13 spin-polarized electrons in a two-dimensional parabolic dot

N = 13 spin-polarized electrons have H = Σ½(pᵢ² + rᵢ²) + ΣV(rᵢⱼ) on ℝ², in oscillator units, with V = 10/r for each of 78 pair distances r. The ratio of the oscillator length to the effective Bohr radius is thus 10. E is the ground-state energy.

Bounds are rounded outwards (lower ones down, upper ones up), and the constants in the Onsager bound in the safe direction; a tiny safety margin can shift even round values. Gaps come from the printed numbers.

Filling shells gives 1 × 1 + 2 × 2 + 3 × 3 + 4 × 4 + 3 × 5 = 45 for V = 0, of which 44 is internal. Keeping fractions x of the internal kinetic energy and y of the trap leaves 44√(xy).

Tangent: convexity in r² gives 1/r ≥ 3/(2 × 5.2) − r²/(2 × 5.2³). Over 78 pairs that uses 13 × 10/5.2³ = 0.92456 of the trap, so E ≥ 1 + 44√0.07544 + 1170/5.2, at least 238.08.

Pairs: give them 0.9 of the kinetic energy and 0.99 of the trap, as 1.8p²/13 + 0.99r²/26 + 10/r each. Its levels are certified to be at least 3.0820 in odd states. So E ≥ 1 + 44√(0.1 × 0.01) + 78 × 3.0820 ≥ 242.78. Giving them everything, as Hall and Post do, yields 242.79, which is better.

Onsager: centre a countercharge 13 on the centre of mass, ρ = 0, with surface density ∝ √(6.9² − ρ²). In the plane its potential is at least 9.75π(1 − ρ²/95.22)/6.9, and its self-energy is 50.7π/6.9. Spreading each electron on a sphere of radius 6.9/√39 costs at most √39/6.9. As field energy is positive, ΣV + 0.932411 × ½Σρᵢ² ≥ 10 × (34.6258 − 11.7660) up to rounding, so E ≥ 1 + 44√0.067589 + 228.5980, at least 241.03.

From above, average the C(5, 3) determinants of least quanta at internal frequency Ω. By relative quanta q, with 1/r in units of √(πΩ/2):
q | pairs | ⟨1/r⟩ | product
1 | 1067/32 | 1/2 | 16.6719
3 | 883/32 | 3/8 | 10.3477
5 | 441/32 | 5/16 | 4.3066
7 | 105/32 | 35/128 | 0.8972
The sum is 32.2234, so the energy is 1 + 22(Ω + 1/Ω) + 403.8604√Ω, and Ω = 0.22 gives E ≤ 295.27.

Relative to the shift 295.27 − 45, the gaps are 23% for the tangent, 21% for pairs and 22% for Onsager, so 242.79 ≤ E ≤ 295.27.

For other N:
N | free | tangent point | tangent bound | radius | Onsager | Ω | upper
6 | 14 | 4.05 | 60.60 | 5.45 | 52.30 | 0.27 | 72.01
12 | 40 | 5.05 | 207.22 | 6.75 | 207.00 | 0.23 | 256.11
14 | 50 | 5.3 | 270.51 | 7.05 | 277.19 | 0.22 | 336.55
26 | 126 | 6.5 | 779.84 | 8.65 | 869.26 | 0.19 | 996.81